One hole at infinite repulsion on an open ladder of three rungs

Five electrons, at most one to a site, move with the hopping T for each spin, whose one-particle matrix is also called T. For this Hamiltonian H, enclose the lowest eigenvalue E₀, and compare it with the fully polarized states, for
  (a) T = (3c₁†c₂ + 3c₁†c₃ + 2c₂†c₄ + 3c₃†c₄ + c₃†c₅ + 2c₄†c₆ + c₅†c₆ + h.c.)
  (b) T = (2c₁†c₂ + 2c₁†c₃ + 2c₂†c₄ + c₃†c₄ + 2c₃†c₅ + 2c₄†c₆ + c₅†c₆ + h.c.)
  (c) T = (2c₁†c₂ + 3c₁†c₃ + 3c₂†c₄ + 3c₃†c₄ + 3c₃†c₅ + 3c₄†c₆ + 2c₅†c₆ + h.c.)
  (d) T = (3c₁†c₂ + 3c₁†c₃ + 2c₂†c₄ + 3c₃†c₄ + 2c₃†c₅ + 3c₄†c₆ + 3c₅†c₆ + h.c.)

Bounds are rounded outwards (lower ones down, upper ones up). Percentages come from the rounded numbers as printed.

(a) Split a state by the hole's site. Each hop maps one part unitarily onto another, so by Cauchy–Schwarz the energy is at least that of one particle whose amplitudes are the parts' norms, with every hopping negative (Nagaoka). For a positive vector, the least ratio of image to vector bounds that matrix from below. The negative hoppings map (21, 18, 23, 21, 6, 9) to (−123, −105, −132, −123, −32, −48), so E₀ ≥ −41/7 ≥ −5.8572.

Among polarized electrons the hole moves with −T. Here −T already has only negative hoppings, so a polarized state is a ground state. The amplitudes (8, 7, 9, 8, 2, 3) go to (−48, −40, −50, −47, −12, −18), and ⟨H⟩ = −1568/271 ≤ −5.7859.

Hence −5.8572 ≤ E₀ ≤ −5.7859, a gap of 1.2% of the trial energy's depth below the spectrum's mean (at 0). Numerically (uncertified) E₀ ≈ −5.7894, so the lower bound has 95% of the slack.

(b) The negative hoppings map (13, 13, 14, 14, 9, 9) to (−54, −54, −58, −58, −37, −37), so E₀ ≥ −54/13 ≥ −4.1539.

Here −T already has only negative hoppings, so a polarized state is a ground state. The amplitudes (3, 3, 3, 3, 2, 2) go to (−12, −12, −13, −13, −8, −8), and ⟨H⟩ = −182/44 = −91/22 ≤ −4.1363.

Hence −4.1539 ≤ E₀ ≤ −4.1363, a gap of 0.43% of the trial energy's depth below the spectrum's mean (at 0). Numerically E₀ ≈ −4.1413, so the lower bound has 72% of the slack.

(c) The negative hoppings map (12, 12, 19, 19, 12, 12) to (−81, −81, −129, −129, −81, −81), so E₀ ≥ −129/19 ≥ −6.7895.

Here −T already has only negative hoppings, so a polarized state is a ground state. The amplitudes (5, 5, 8, 8, 5, 5) go to (−34, −34, −54, −54, −34, −34), and ⟨H⟩ = −1544/228 = −386/57 ≤ −6.7719.

Hence −6.7895 ≤ E₀ ≤ −6.7719, a gap of 0.26% of the trial energy's depth below the spectrum's mean (at 0). Numerically E₀ ≈ −6.7720, so the lower bound has over 99% of the slack.

(d) The negative hoppings map (15, 13, 20, 20, 13, 15) to (−99, −85, −131, −131, −85, −99), so E₀ ≥ −33/5 = −6.6.

Here −T already has only negative hoppings, so a polarized state is a ground state. The amplitudes (6, 5, 8, 8, 5, 6) go to (−39, −34, −52, −52, −34, −39), and ⟨H⟩ = −1640/250 = −6.56.

Hence −6.6 ≤ E₀ ≤ −6.56, a gap of 0.61% of the trial energy's depth below the spectrum's mean (at 0). Numerically E₀ ≈ −6.5618, so the lower bound has 96% of the slack.